Building a superpotential for a string-breaking potential for bottomonium, one function at a time

In the continuum in three dimensions, H = −0.2∇² + V(r), in GeV and GeV⁻¹, for two quarks of mass 5, with V(r) = −0.5/r + (1 − e^(−0.2r)). Bound the lowest level E with ℓ = 2 and with ℓ = 4 by factorizing H. Errors are relative to the binding energy below V(∞) = 1.

Bounds are rounded outwards (lower ones down, upper ones up). Errors come from the printed numbers, unless stated otherwise; those marked "under" are worst cases, rounded up.

For ℓ = 2 and any φ(r), let A = d/dr − 3/r + φ. On reduced radial functions H = 0.2A†A + L, where L = V + 0.2(φ′ + 6φ/r − φ²), so E ≥ inf L (Barta), as A†A ≥ 0. If the solution of Au = 0 has a finite norm and energy, it gives the upper bound ⟨L⟩. Maximizing inf L is a convex problem. Of 27 candidate terms, each step adds the one that does best and can be rounded and proved in interval arithmetic, with near ties going to the shorter formula. A few of the others, picked by rank, are compared with it, using unrounded and uncertified optima. The tables give each step's bounds, L at a few radii, and the time to round and prove the lower bound. Errors are measured from the middle of the node count's interval.

1. Alone, a constant leaves an error of 6.5%. Using 1/(10 + r) instead would make it 1.6 times as large, and using e^(−0.1r) instead would make it 1.7 times as large. With φ = 1.1, L = 0.82/r + 0.758 − e^(−0.2r) ≥ 0.478, tightest at r ≈ 2.6. Here u = r³ exp(−1.1r).
2. Adding r e^(−0.1r) removes 96% of the error. That gain would be 97% as large with r e^(−0.01r²), 77% with e^(−0.5r) and under 1% with 1/r. With φ = 0.53 + 0.2695r e^(−0.1r), L = 0.136/r + 0.94382 + 0.3773e^(−0.1r) − 0.062524r e^(−0.1r) − e^(−0.2r) − 0.01452605r²e^(−0.2r) ≥ 0.5086, tightest at r ≈ 2.3 and 5.4. Here u = r³ exp(−0.53r + 26.95e^(−0.1r) + 2.695r e^(−0.1r)).
3. Adding r/√(4 + r²) removes 92% of the error. That gain would be 96% as large with r e^(−0.5r), 90% with r/(100 + r²) and under 1% with 1/r. With φ = 0.443 + 0.246r e^(−0.1r) + 0.1634r/√(4 + r²), L = 0.0316/r + 0.9607502 + 0.3444e^(−0.1r) − 0.0485112r e^(−0.1r) − e^(−0.2r) − 0.0121032r²e^(−0.2r) + 0.22876/√(4 + r²) − 0.02895448r/√(4 + r²) − 0.01607856r²e^(−0.1r)/√(4 + r²) − 0.005339912r²/(4 + r²) − 0.03268r²/(4 + r²)^(3/2) ≥ 0.509653, tightest at r ≈ 1.8 and 3.6.
4. Adding r e^(−0.01r²) removes 69% of the error. That gain would be 99.5% as large with 1/(5 + r). With φ = 0.442 + 0.332r e^(−0.1r) + 0.1096r/√(4 + r²) − 0.05285r e^(−0.01r²), φ′ = 0.0332(10 − r)e^(−0.1r) + 0.4384/(4 + r²)^(3/2) + 0.001057(r² − 50)e^(−0.01r²) and L ≥ 0.509714, tightest at r ≈ 3.6.
5. Adding e^(−r) removes 92% of the error. That gain would be 97% as large with r/√(1 + r²). With φ = 0.497 + 0.3347r e^(−0.1r) + 0.03521r/√(4 + r²) − 0.051183r e^(−0.01r²) − 0.075695e^(−r), φ′ = 0.03347(10 − r)e^(−0.1r) + 0.14084/(4 + r²)^(3/2) + 0.00102366(r² − 50)e^(−0.01r²) + 0.075695e^(−r) and L ≥ 0.5097398, tightest at r ≈ 1.3 and 2.6.

A validated node count gives 0.509742021 < E < 0.509742022.
step | lower | error | upper | error | L(1) | L(2) | L(2.9) | L(4) | L(6) | time
1 | 0.478 | 6.5% | 0.5149 | 1.1% | 0.759 | 0.498 | 0.481 | 0.514 | 0.593 | 7 ms
2 | 0.5086 | 0.23% | 0.509756 | 0.0029% | 0.5340 | 0.5091 | 0.5091 | 0.5093 | 0.5090 | 30 ms
3 | 0.509653 | 0.018% | 0.50974274 | 0.00015% | 0.510300 | 0.509655 | 0.509666 | 0.509671 | 0.51187 | 90 ms
4 | 0.509714 | 0.0057% | 0.509742047 | 5.2×10⁻⁶% | 0.510592 | 0.509724 | 0.509724 | 0.509718 | 0.509795 | 0.1 s
5 | 0.5097398 | 0.00045% | 0.5097420217 | under 2×10⁻⁷% | 0.5097730 | 0.5097431 | 0.5097402 | 0.5097403 | 0.5097409 | 0.3 s

Refitting without one term multiplies the final unrounded error by 120 (a constant), 130 (r e^(−0.1r)), 22 (r/√(4 + r²)), 31 (r e^(−0.01r²)) and 13 (e^(−r)). At step 5 the dual optimum (uncertified), the lowest-energy distribution that these terms can't rule out, puts probabilities 0.081, 0.638, 0.269 and 0.012 at r ≈ 1.28, 2.61, 4.41 and 6.38. Its ⟨r⟩ ≈ 3.03 and ⟨V⟩ ≈ 0.259 compare with the true 3.03 and 0.259.

For ℓ = 4, L = V + 0.2(φ′ + 10φ/r − φ²).

1. Alone, a constant leaves an error of 6.4%. Using 1/(20 + r) instead would make it 1.5 times as large, and using e^(−0.05r) instead would make it 1.7 times as large. With φ = 1.1, L = 1.7/r + 0.758 − e^(−0.2r) ≥ 0.729, tightest at r ≈ 4.6. Here u = r⁵ exp(−1.1r).
2. Adding r e^(−0.0025r²) removes 62% of the error. That gain would be 93% as large with r e^(−r). With φ = 0.8 + 0.062r e^(−0.0025r²), L = 1.1/r + 0.872 + 0.1364e^(−0.0025r²) − 0.01984r e^(−0.0025r²) − 0.000062r²e^(−0.0025r²) − 0.0007688r²e^(−0.005r²) − e^(−0.2r) ≥ 0.7391, tightest at r ≈ 4.4 and 14. Here u = r⁵ exp(12.4e^(−0.0025r²) − 0.8r).
3. Adding r e^(−0.2r) removes 98% of the error. That gain would be 95% as large with r/(25 + r²). With φ = 0.305 + 0.089r e^(−0.0025r²) + 0.19782r e^(−0.2r), L = 0.11/r + 0.981395 + 0.1958e^(−0.0025r²) − 0.010858r e^(−0.0025r²) − 0.000089r²e^(−0.0025r²) − 0.0015842r²e^(−0.005r²) − 0.564796e^(−0.2r) − 0.03204684r e^(−0.2r) − 0.007042392r²e^(−0.0025r(80 + r)) − 0.00782655048r²e^(−0.4r) ≥ 0.74519, tightest at r ≈ 3.5 and 6.2.

A validated node count gives 0.745295263 < E < 0.745295264.
step | lower | error | upper | error | L(2) | L(3.7) | L(4.9) | L(6.4) | L(9) | time
1 | 0.729 | 6.4% | 0.7481 | 1.1% | 0.938 | 0.740 | 0.730 | 0.746 | 0.782 | 9 ms
2 | 0.7391 | 2.4% | 0.74565 | 0.14% | 0.8442 | 0.7424 | 0.7403 | 0.7464 | 0.7489 | 30 ms
3 | 0.74519 | 0.041% | 0.74529598 | 0.00028% | 0.74786 | 0.74520 | 0.74524 | 0.74520 | 0.74688 | 70 ms

At step 3 the dual optimum (uncertified), the lowest-energy distribution that these terms can't rule out, puts probabilities 0.416 and 0.584 at r ≈ 3.53 and 6.06. Its ⟨r⟩ ≈ 5.01 and ⟨V⟩ ≈ 0.514 compare with the true 5.02 and 0.514.

These factorizations alone put the excitation energy between 0.23544 and 0.23556.